Is there a gap in a four-state chain with the moves 02 ↔ 20 and 11 ↔ 30?

Each site of an infinite chain has the states |0⟩, |1⟩, |2⟩, |3⟩, and H = Σhᵢ, where hᵢ acts on 2 consecutive sites as P₁ + P₂ + P₃, with orthogonal projectors on
P₁: |02⟩ − 3|20⟩
P₂: 2|11⟩ − 3|30⟩
P₃: the span of |13⟩, |22⟩, |33⟩
Bound Δ, the infimum of the positive spectrum over all finite defects and domain walls between zero-energy states.

All bounds are rounded outwards (lower ones down, upper ones up). The percentage width comes from the printed bounds.

The moves conserve the counts N(2) and N(1) + 2N(3). Up to period 3, the repeating patterns on which no term acts are 0, 01, 12, 23, 001, 031 and 123.

Upper bounds. H maps a finite defect in such patterns only to other shapes and positions of it, and any positive level among these is at least Δ (z is the Bloch phase per step, tried at ±1). A search of hundreds of defects for low levels gave these examples:
- …000 2 000… only hops, in steps of 1. On it 10H = 10 − 3z − 3z⁻¹. At z = 1 this is 2/5.
- …000 33 000… and …000 311 000… form a closed class, which stays in place. On it 13H = [[22,−6], [−6,4]]. Here the lowest level is (13 − 3√13)/13 ≤ 0.1680.
- …000 13 000…, …000 111 000… and …000 301 000… form a closed class, which stays in place. On it 13H = [[22,−6,0], [−6,8,−6], [0,−6,9]]. Here the lowest level is (13 − √133)/13 ≤ 0.112880.

On 3 sites, h₁+h₂ splits the strings on which it acts into connected classes:
002 020 200: [[1,−3,0], [−3,10,−3], [0,−3,9]]/10, eigenvalues 0, 7/10, 13/10
011 030 (and 5 more with this spectrum): [[4,−6], [−6,9]]/13, eigenvalues 0, 1
013 (and 12 more with this spectrum): 1
022 202 220: [[11,−3,0], [−3,10,−3], [0,−3,19]]/10, eigenvalues 7/10, 13/10, 2
111 130 301: [[8,−6,−6], [−6,22,0], [−6,0,9]]/13, characteristic polynomial (x − 1)(169x² − 338x + 36), eigenvalues (13 − √133)/13, 1, (13 + √133)/13
112 302 320: [[40,−60,0], [−60,103,−39], [0,−39,117]]/130, characteristic polynomial x(130x² − 260x + 121), eigenvalues 0, 0.737, 1.26
113 303: [[17,−6], [−6,9]]/13, characteristic polynomial 13x² − 26x + 9, eigenvalues (13 − 2√13)/13, (13 + 2√13)/13
133 (and 2 more with this spectrum): 2
311 330: [[4,−6], [−6,22]]/13, characteristic polynomial 13x² − 26x + 4, eigenvalues (13 − 3√13)/13, (13 + 3√13)/13

Lower bounds. Let εₘ be the least nonzero level of m consecutive terms with open ends. Terms more than 1 apart commute, so their products are ≥ 0, and ‖h‖ ≤ 1. Squaring the block and adding its translates, as Knabe did, then gives Δ ≥ (mεₘ − 1)/(m − 1), which no length below makes positive. More flexibly, a semidefinite program makes Σᵢⱼhᵢhⱼ/(m − |i − j|) − γΣhᵢ/m + Y⊗1 − 1⊗Y ≥ 0 on the block, where Y acts on the excited states of m − 1 terms, within each class of strings that they connect. Over all translates Y cancels and only distant products are missing, so H² ≥ γH and Δ ≥ γ.
m | largest matrix | εₘ ≥ | in the class of | unknowns in Y | γ | seconds
2 | 3 | 0.1128 | 111 | 5 | fails (≈ −0.48) | 0.03
3 | 6 | 0.1128 | 0111 | 46 | 0.1108 | 0.4
4 | 10 | 0.1128 | 00111 | 286 | 0.112879 | 2
5 | 20 | 0.1128 | 000111 | – | not run | 0.5

What mattered at m = 4. Each version of that inequality is limited by a worst block state (uncertified), whose products at distance 0, 1, … add up to about the best γ, in units of its energy. With Y = 0 it has 15, 25, 35, 25% of its energy on successive terms (averaged over degenerate states), whereas Y forces equal shares.
version | % of its energy in the leading parts of h | products by distance | γ
Y = 0 | P₂: 56, P₃: 44 | 1.000, −1.183, ≈0, ≈0 | none
no products beyond distance 1 | P₂: 56, P₃: 40, P₁: 4 | 1.0000, −0.9253 | 0.0746
full | P₂: 56, P₃: 44 | 1.000, −0.887, ≈0, ≈0 | 0.112879

So 0.112879 ≤ Δ ≤ 0.112880, a width of under 0.001% of the upper bound.